Is the CCSD density matrix that of any state? NS⁺ at 1.7 Å, (6e, 6o)

The bond is stretched from 1.43 to 1.7 Å. H is the Coulomb Hamiltonian of 6 electrons in the 6 natural orbitals of a ¹A₁ CASSCF/cc-pVDZ solution, with 8 inner orbitals (6 a₁, 1 b₁, 1 b₂) kept full. This finite model is defined by its integrals in double precision, and its lower bounds say nothing about the continuum.

Orbitals (C2v labels; main atomic weights):
1 (a₁): σ; N 2p 55%, S 3p 43%
2 (b₁), 3 (b₂): π; S 3p 56%, N 2p 43%
4 (b₁), 5 (b₂): π*; N 2p 56%, S 3p 43%
6 (a₁): σ*; S 3p 45%, N 2p 38%

The determinant Φ with occupations |222000⟩ lies at −451.4776 hartree. E is H's lowest singlet eigenvalue, in millihartree (mEh) from there, and −E will be called the correlation energy. Which positivity conditions do the CCSD moments break, and does that take the CCSD energy below E?

Energy bounds are rounded outwards (lower ones down, upper ones up), and the Hartree–Fock, MP2, CCSD and CCSD(T) energies towards E. The bounds' gaps, and the percentages that follow, come from the printed numbers.

⟨H⟩ is linear in the one- and two-electron density matrices (the moments), so its minimum under conditions that every state obeys is a lower bound, here certified in interval arithmetic. The minimizing moments are called the optimum. With annihilators a, occupations n = a†a and their total N, ⟨B†B⟩ ≥ 0 for any linear combination B of monomials aa (D), a†a† (Q) or a†a (G). For aaa (T1) or a†aa (T2), the three-electron terms cancel in ⟨B†B + BB†⟩ ≥ 0. The moments are spin-invariant, and obey the sum rules ⟨X(N − 6)⟩ = ⟨XS_z⟩ = 0 for X = 1 or a†a.

Full CI (55 ¹A₁ functions) gives a state Ψ with the leading weights |222000⟩ 0.813, |202200⟩ 0.046, |220020⟩ 0.046, |211110⟩ 0.038, |112101⟩ 0.014, |121011⟩ 0.014. Ψ proves E ≤ −205.28 and is numerically exact, so a lower bound's gap to that is its own slack. MP2, CCSD (iterated from the CISD amplitudes) and CCSD(T) are floating-point values for the same H, on the restricted Hartree–Fock solution that Φ relaxes to. Its HOMO–LUMO gap is 0.48 hartree. In mEh from Φ, it lies at −2.41, MP2 at −231.70, CCSD at −195.47 and CCSD(T) at −198.72.

The CCSD moments are symmetrized matrix elements between its left (Λ) and right states. They obey the sum rules and give its energy, but since the two states differ, squares need not be positive. Like the optima, they are uncertified. In this selection, n with no arrow counts both spins, and S is an orbital's spin.
rounded mean of | Ψ | CCSD | DQG+T1+T2 | DQG
n₁ | 1.940 | 1.946 | 1.937 | 1.931
n₂, n₃ | 1.824 | 1.843 | 1.818 | 1.801
n₄, n₅ | 0.176 | 0.156 | 0.182 | 0.199
n₆ | 0.060 | 0.054 | 0.063 | 0.069
a†₄↑a†₄↓a₂↓a₂↑ | −0.221 | −0.215 | −0.223 | −0.242
a†₆↑a†₆↓a₁↓a₁↑ | −0.101 | −0.099 | −0.105 | −0.121
a†₅↑a†₅↓a₂↓a₂↑ | −0.027 | −0.025 | −0.025 | −0.022
S₂·S₃ | −0.026 | −0.029 | −0.029 | −0.039
S₂·S₄ | −0.021 | −0.014 | −0.019 | −0.018

An eigenvalue is the least value of a condition's mean square over B with coefficients of norm 1. For the CCSD moments:
condition | eigenvalue | its operator B
D | −0.0023 | 0.69 a₄↓a₄↑ − 0.69 a₅↓a₅↑ + 0.15 a₂↓a₂↑ − 0.15 a₃↓a₃↑ + …
Q | −0.0023 | 0.69 a†₂↑a†₂↓ − 0.69 a†₃↑a†₃↓ + 0.15 a†₄↑a†₄↓ − 0.15 a†₅↑a†₅↓ + …
G | −0.0016 | 0.49 a†₂↑a₅↑ − 0.49 a†₂↓a₅↓ + 0.49 a†₃↑a₄↑ − 0.49 a†₃↓a₄↓ + …
T1 | −0.00004 | 0.56 a₆↑a₂↓a₂↑ − 0.56 a₆↑a₃↓a₃↑ − 0.34 a₄↑a₂↓a₁↑ + 0.34 a₅↑a₃↓a₁↑ + 0.21 a₄↑a₂↑a₁↓ + …
T2 | −0.0036 | 0.46 n₄↑a₂↑ + 0.43 n₄↓a₂↑ − 0.30 a†₂↓a₄↓a₄↑ + 0.24 a†₅↑a₄↑a₃↑ − 0.22 a†₆↑a₄↑a₁↑ + …

CCSD violates D, for example on orbitals 2 [π] and 4 [π*]. Take B₁ = a₂↓a₂↑ and B₂ = a₄↓a₄↑.
rounded mean of | Ψ | CCSD
B₁†B₁ = n₂↑n₂↓ | 0.8836 | 0.8941
B₂†B₂ = n₄↑n₄↓ | 0.0593 | 0.0506
B₁†B₂ = a†₂↑a†₂↓a₄↓a₄↑ | −0.2206 | −0.2146
In the last column the cross term's size exceeds the Cauchy–Schwarz limit √(0.8941×0.0506) = 0.2127. For B = B₁ + 4B₂, ⟨B†B⟩ = 0.8941 + 16×0.0506 − 8×0.2146 = −0.0131, against 0.0676 in Ψ.

CCSD violates Q, for example on orbitals 2 [π] and 4 [π*]. Take B₁ = a†₄↑a†₄↓ and B₂ = a†₂↑a†₂↓.
rounded mean of | Ψ | CCSD
B₁†B₁ = (1−n₄↑)(1−n₄↓) = 1 − n₄↑ − n₄↓ + n₄↑n₄↓ | 0.8837 | 0.8941
B₂†B₂ = (1−n₂↑)(1−n₂↓) = 1 − n₂↑ − n₂↓ + n₂↑n₂↓ | 0.0593 | 0.0506
B₁†B₂ = a₄↓a₄↑a†₂↑a†₂↓ = a†₂↑a†₂↓a₄↓a₄↑ | −0.2206 | −0.2146
In the last column the cross term's size exceeds the Cauchy–Schwarz limit √(0.8941×0.0506) = 0.2127. For B = B₁ + 4B₂, ⟨B†B⟩ = 0.8941 + 16×0.0506 − 8×0.2146 = −0.0131, against 0.0677 in Ψ.

CCSD violates G, for example on orbitals 2, 3 [π] and 4, 5 [π*]. Take B₁ = a†₄↑a₃↓ and B₂ = a†₂↑a₅↓.
rounded mean of | Ψ | CCSD
B₁†B₁ = n₃↓(1−n₄↑) = n₃↓ − n₃↓n₄↑ | 0.8488 | 0.8554
B₂†B₂ = (1−n₂↑)n₅↓ = n₅↓ − n₂↑n₅↓ | 0.0244 | 0.0119
B₁†B₂ = a†₃↓a₄↑a†₂↑a₅↓ = −a†₂↑a†₃↓a₅↓a₄↑ | 0.1156 | 0.1037
In the last column the cross term's size exceeds the Cauchy–Schwarz limit √(0.8554×0.0119) = 0.1009. For B = B₁ − 8B₂, ⟨B†B⟩ = 0.8554 + 64×0.0119 − 16×0.1037 = −0.0422, against 0.5608 in Ψ.

The lower bounds L are:
conditions | L | gap over −E | seconds
DQ | −1285.24 | 526% | 0.03
DQG | −218.13 | 6.3% | 0.04
DQG+T1 | −214.36 | 4.4% | 0.07
DQG+T1+T2 | −208.38 | 1.5% | 0.2
Each comes with an identity ⟨H⟩ − L = a sum of squares, which holds for any moments that obey the sum rules. Split by condition, the certificates found give, in mEh:
certificate | moments | D | Q | G | T1 | T2 | rounding | ⟨H⟩ − L
DQ | Ψ | 425.32 | 654.63 | – | – | – | 0.01 | 1079.96
DQ | CCSD | 430.06 | 659.71 | – | – | – | 0.00 | 1089.77
DQG | Ψ | 0.95 | 1.27 | 10.62 | – | – | 0.01 | 12.85
DQG | CCSD | 0.91 | 0.95 | 20.81 | – | – | −0.01 | 22.66
DQG+T1 | Ψ | 0.80 | 0.80 | 5.55 | 1.92 | – | 0.01 | 9.08
DQG+T1 | CCSD | −0.18 | −0.24 | 17.35 | 1.97 | – | −0.01 | 18.89
DQG+T1+T2 | Ψ | 0.00 | 0.00 | 1.27 | 0.00 | 1.82 | 0.01 | 3.10
DQG+T1+T2 | CCSD | 0.00 | 0.00 | 7.60 | 0.00 | 5.31 | 0.00 | 12.91

CCSD is at least 9.81 mEh above E (about 4.8% of −E), although no state has its moments. CCSD(T) is at least 6.56 mEh above E (about 3.2% of −E). DQG already shows that MP2 is below E, and DQG+T1+T2 puts it at least 23.32 mEh below (about 11% of −E).